A lower bound worked in full for 1,2-dioxetanone (C₂H₂O₃) with O2–O3 at 1.8 Å, (4e, 4o)

The model geometry is Cs, with these bond lengths in Å: C1–O1 1.18; C1–C2 1.51; C1–O3 1.37; C2–O2 1.44; O2–O3 1.42; C2–H1, C2–H2 1.09. Angles: O2–C2–C1 86°, O1–C1–C2 140°, H1–C2–C1 116°. Dihedrals: H1–C2–C1–O3 113°, O2–C2–C1–O3 0°, O1–C1–C2–O2 180°. From there O2–O3 is set to 1.8 Å, with the other exactly given coordinates fixed. H is the Coulomb Hamiltonian of 4 electrons in the 4 natural orbitals of a ¹A′ CASSCF/6-31G solution, with 17 inner orbitals (14 a′, 3 a″) kept full.

Orbitals (Cs labels; main atomic weights):
1 (a″): π(C1–O1); O1 2p 65%, C1 2p 31%
2 (a′): σ(O2–O3); O3 2p 49%, O2 2p 49%
3 (a′): σ*(O2–O3); O2 2p 49%, O3 2p 48%
4 (a″): π*(C1–O1); C1 2p 57%, O1 2p 34%

With E_pq = Σ_σ a†_pσ a_qσ, and leaving out the constant energy of the nuclei and inner orbitals, H = Σ h_pq E_pq + ½ Σ (pq|rs)(E_pq E_rs − δ_qr E_ps). The integrals below, rounded to whole millihartrees (mEh), define this finite model, whose lower bounds say nothing about the continuum. Those not related to them by permutation symmetry are zero.
h₁₁ = −1627, h₂₂ = −1554, h₃₃ = −1339, h₄₄ = −1236, h₁₄ = −44, h₂₃ = −93
(11|11) = 579, (22|22) = 543, (33|33) = 618, (44|44) = 578, (11|22) = 242, (11|33) = 241, (11|44) = 556, (22|33) = 572, (22|44) = 273, (33|44) = 273
(12|12) = 1, (13|13) = 1, (14|14) = 183, (23|23) = 253, (24|24) = 2, (34|34) = 2
(11|14) = 120, (11|23) = 45, (12|13) = 1, (12|24) = −1, (13|34) = −1, (14|22) = −45, (14|23) = −6, (14|33) = −47, (14|44) = 64, (22|23) = 2, (23|33) = 1, (23|44) = 48, (24|34) = 1

Enclose its lowest singlet energy E by a trial state and a certificate short enough to check.

Energy bounds are rounded outwards (lower ones down, upper ones up), and floors on eigenvalues and the certificate's constant are rounded down. Gaps come from the printed energies.

The determinant Φ with occupations |2200⟩ has E₀ = 2h₁₁ + 2h₂₂ + (11|11) + (22|22) + 4(11|22) − 2(12|12) = −4274. These orthogonal functions have its spin:
E₃₂²Φ/2, with coupling to Φ (23|23) = 253, lies −2h₂₂ + 2h₃₃ − (22|22) + (33|33) − 4(11|22) + 4(11|33) + 2(12|12) − 2(13|13) = 501 above it
E₄₁²Φ/2, with coupling to Φ (14|14) = 183, lies −2h₁₁ + 2h₄₄ − (11|11) + (44|44) − 4(11|22) + 4(22|44) + 2(12|12) − 2(24|24) = 903 above it
E₃₁²E₄₂²Φ/4, with coupling to Φ 0
On Φ and these, H − E₀ has the lower triangle [0; 253, 501; 183, 0, 903; 0, 183, 253, 1408]. The coefficients 1, −0.42, −0.19, 0.08 give E ≤ −4274 − 172.0629/1.2189 ≤ −4415.16. Full CI, which is numerically exact, gives E ≤ −4415.213, so the correlation energy E₀ − E is 141.213 mEh.

On 4 electrons, H is a sum over pairs of K = (h + h′)/3 + v, where h and h′ act on the pair's two electrons and v is their repulsion. A singlet has on average 3 singlet and 3 triplet pairs. Each costs at least K's lowest eigenvalue for its spin (the D condition). The normalized pair 11 has 2×(−1627)/3 + 579 = −505.7, and 12 has (−1627 − 1554)/3 + 242 ± 1. Here are K's blocks, as rounded lower triangles, each with a floor on its eigenvalues that was proved by exact elimination.
Singlet 11, 14, 22, 23, 33, 44: [−505.7; 149.0, −215.3; 1.0, −1.4, −493.0; 1.4, 0, −41.0, −139.3; 1.0, −1.4, 253.0, −42.4, −274.7; 183.0, 69.8, 2.0, 1.4, 2.0, −246.0] ≥ −659.7
Singlet 12, 13, 24, 34: [−817.3; 15.0, −746.7; −60.7, −6.0, −655.0; −6.0, −62.7, 18.0, −583.3] ≥ −839.5
Triplet 12, 13, 24, 34: [−819.3; 13.0, −748.7; 58.7, 6.0, −659.0; 6.0, 60.7, 16.0, −587.3] ≥ −840.0
Triplet 14: at least −581.4
Triplet 23: at least −645.4
So E ≥ −3×839.5 − 3×840.0 = −5038.5, a gap of 441% of the correlation energy.

Holes give the Q condition. The full shell has the Fock elements F₁₁ = −1627 + 579 + 2×242 − 1 + 2×241 − 1 + 2×556 − 183 = 845, F₂₂ = −1554 + 543 + 2×242 − 1 + 2×572 − 253 + 2×273 − 2 = 907, F₃₃ = −1339 + 618 + 2×241 − 1 + 2×572 − 253 + 2×273 − 2 = 1195, F₄₄ = −1236 + 578 + 2×556 − 183 + 2×273 − 2 + 2×273 − 2 = 1359, F₁₄ = −42 and F₂₃ = 94, and the energy tr(h + F) = −1450. Its 4 holes have −F for h and the same repulsion, and form 3 singlet and 3 triplet pairs.
Singlet 11, 14, 22, 23, 33, 44: [15.7; 189.5, 4.3; 1.0, −1.4, −61.7; 1.4, 0, −41.5, 124.3; 1.0, −1.4, 253.0, −42.9, −178.7; 183.0, 110.3, 2.0, 1.4, 2.0, −328.0] ≥ −409.4
Singlet 12, 13, 24, 34: [−341.0; 14.7, −438.0; −32.0, −6.0, −480.3; −6.0, −34.0, 17.7, −576.3] ≥ −586.7
Triplet 12, 13, 24, 34: [−343.0; 12.7, −440.0; 30.0, 6.0, −484.3; 6.0, 32.0, 15.7, −580.3] ≥ −589.2
Triplet 14: at least −361.7
Triplet 23: at least −381.7
So E ≥ −1450 − 3×586.7 − 3×589.2 = −4977.7, a gap of 398%.

Subtracting squares first does better. Let γ_pq = ⟨E_pq⟩ and Γ_pq,rs = Σ_στ ⟨a†_pσ a†_qτ a_sτ a_rσ⟩ = Γ_qp,sr = Γ_rs,pq in a real state, so that ⟨H⟩ = Σ h_pq γ_pq + ½ Σ (pr|qs) Γ_pq,rs. ‖B‖² is ⟨B†B⟩ summed over any spin components, and P†_pq = a†_p↑a†_q↓ + a†_q↑a†_p↓ (one term if p = q).
s₁ = ‖P†₁₁ + 0.43P†₁₄ + 0.2P†₄₄‖² = 1.4098 − 1.1849γ₁₁ − 0.2249γ₄₄ − 1.032γ₁₄ + 0.5Γ₁₁,₁₁ + 0.1849Γ₁₄,₁₄ + 0.1849Γ₁₄,₄₁ + 0.02Γ₄₄,₄₄ + 0.86Γ₁₁,₁₄ + 0.2Γ₁₁,₄₄ + 0.172Γ₁₄,₄₄
s₂ = ‖P†₂₂ − 0.45P†₂₃ + 0.41P†₃₃‖² = 1.5731 − 1.2025γ₂₂ − 0.3706γ₃₃ + 1.269γ₂₃ + 0.5Γ₂₂,₂₂ + 0.2025Γ₂₃,₂₃ + 0.2025Γ₂₃,₃₂ + 0.08405Γ₃₃,₃₃ − 0.9Γ₂₂,₂₃ + 0.41Γ₂₂,₃₃ − 0.369Γ₂₃,₃₃
s₃ = ‖P†₂₃ + 0.38P†₂₂ + 0.17P†₃₃‖² = 2.1733 − 1.1444γ₂₂ − 1.0289γ₃₃ − 1.1γ₂₃ + 0.0722Γ₂₂,₂₂ + Γ₂₃,₂₃ + Γ₂₃,₃₂ + 0.01445Γ₃₃,₃₃ + 0.76Γ₂₂,₂₃ + 0.0646Γ₂₂,₃₃ + 0.34Γ₂₃,₃₃
s₄ = ‖P†₁₄ − 0.41P†₁₁ − 0.09P†₄₄‖² = 2.1762 − 1.1681γ₁₁ − 1.0081γ₄₄ + γ₁₄ + 0.08405Γ₁₁,₁₁ + Γ₁₄,₁₄ + Γ₁₄,₄₁ + 0.00405Γ₄₄,₄₄ − 0.82Γ₁₁,₁₄ + 0.0369Γ₁₁,₄₄ − 0.18Γ₁₄,₄₄
s₅ = ‖E₂₃ + 0.42E₃₂ − 0.04E₄₁‖² = 0.0016γ₁₁ + 0.1764γ₂₂ + γ₃₃ + 0.0016Γ₁₄,₄₁ + 1.1764Γ₂₃,₃₂ − 0.08Γ₁₂,₄₃ − 0.0336Γ₁₃,₄₂ + 0.84Γ₂₂,₃₃

In ⟨H⟩ − 464.1s₁ − 93.5s₂ − 34.9s₃ − 123.6s₄ − 150s₅, these coefficients change:
constant: −1.4098×464.1 − 1.5731×93.5 − 2.1733×34.9 − 2.1762×123.6 ≥ −1146.2
γ₁₁: −1627 + 1.1849×464.1 + 1.1681×123.6 − 0.0016×150 ≈ −932.95
γ₂₂: −1554 + 1.2025×93.5 + 1.1444×34.9 − 0.1764×150 ≈ −1428.09
γ₃₃: −1339 + 0.3706×93.5 + 1.0289×34.9 − 150 ≈ −1418.44
γ₄₄: −1236 + 0.2249×464.1 + 1.0081×123.6 ≈ −1007.02
γ₁₄: −88 + 1.032×464.1 − 123.6 ≈ 267.35
γ₂₃: −186 − 1.269×93.5 + 1.1×34.9 ≈ −266.26
Γ₁₁,₁₁: 289.5 − 0.5×464.1 − 0.08405×123.6 ≈ 47.06
Γ₁₄,₁₄: 556 − 0.1849×464.1 − 123.6 ≈ 346.59
Γ₁₄,₄₁: 183 − 0.1849×464.1 − 123.6 − 0.0016×150 ≈ −26.65
Γ₂₂,₂₂: 271.5 − 0.5×93.5 − 0.0722×34.9 ≈ 222.23
Γ₂₃,₂₃: 572 − 0.2025×93.5 − 34.9 ≈ 518.17
Γ₂₃,₃₂: 253 − 0.2025×93.5 − 34.9 − 1.1764×150 ≈ 22.71
Γ₃₃,₃₃: 309 − 0.08405×93.5 − 0.01445×34.9 ≈ 300.64
Γ₄₄,₄₄: 289 − 0.02×464.1 − 0.00405×123.6 ≈ 279.22
Γ₁₁,₁₄: 240 − 0.86×464.1 + 0.82×123.6 ≈ −57.77
Γ₁₁,₄₄: 183 − 0.2×464.1 − 0.0369×123.6 ≈ 85.62
Γ₁₂,₄₃: −12 + 0.08×150 = 0
Γ₁₃,₄₂: −12 + 0.0336×150 = −6.96
Γ₁₄,₄₄: 128 − 0.172×464.1 + 0.18×123.6 ≈ 70.42
Γ₂₂,₂₃: 4 + 0.9×93.5 − 0.76×34.9 ≈ 61.63
Γ₂₂,₃₃: 253 − 0.41×93.5 − 0.0646×34.9 − 0.84×150 ≈ 86.41
Γ₂₃,₃₃: 2 + 0.369×93.5 − 0.34×34.9 ≈ 24.64
Sharing each, unrounded, among its equal moments gives new integrals, and a new K.
Singlet 11, 14, 22, 23, 33, 44: [−527.84; 22.16, −326.72; 1.00, −1.41, −507.60; 1.41, 0, −19.18, −407.97; 1.00, −1.41, 86.41, −45.34, −344.35; 85.62, 112.81, 2.00, 1.41, 2.00, −112.91] ≥ −545.15
Singlet 12, 13, 24, 34: [−544.01; 1.62, −541.80; −1.44, −3.48, −536.70; 0, −3.44, 4.62, −533.49] ≥ −545.15
Triplet 12, 13, 24, 34: [−546.01; −0.38, −543.80; −0.56, 3.48, −540.70; 0, 1.44, 2.62, −537.49] ≥ −546.09
Triplet 14: at least −273.42
Triplet 23: at least −453.39
So E ≥ −1146.2 − 3×545.15 − 3×546.09 = −4419.92, a gap of 3.3%, and with the short trial state −4419.92 ≤ E ≤ −4415.16.

What each square buys, with the weights optimized afresh each time:
square | E ≥ with those up to it | E ≥ with all but it
s₁ | −4564.6 | −4826
s₂ | −4488.4 | −4519.7
s₃ | −4460.2 | −4440.0
s₄ | −4453.0 | −4460.2
s₅ | −4419.9 | −4453.0

A semidefinite program over all squares of aa, a†a† and a†a (DQG) certifies −4415.255 (a gap of 0.030%, in 0.02 s). Adding T1 and T2′, the sums of two squares of cubic operators whose three-electron terms cancel, gives −4415.214 (within 0.002 mEh).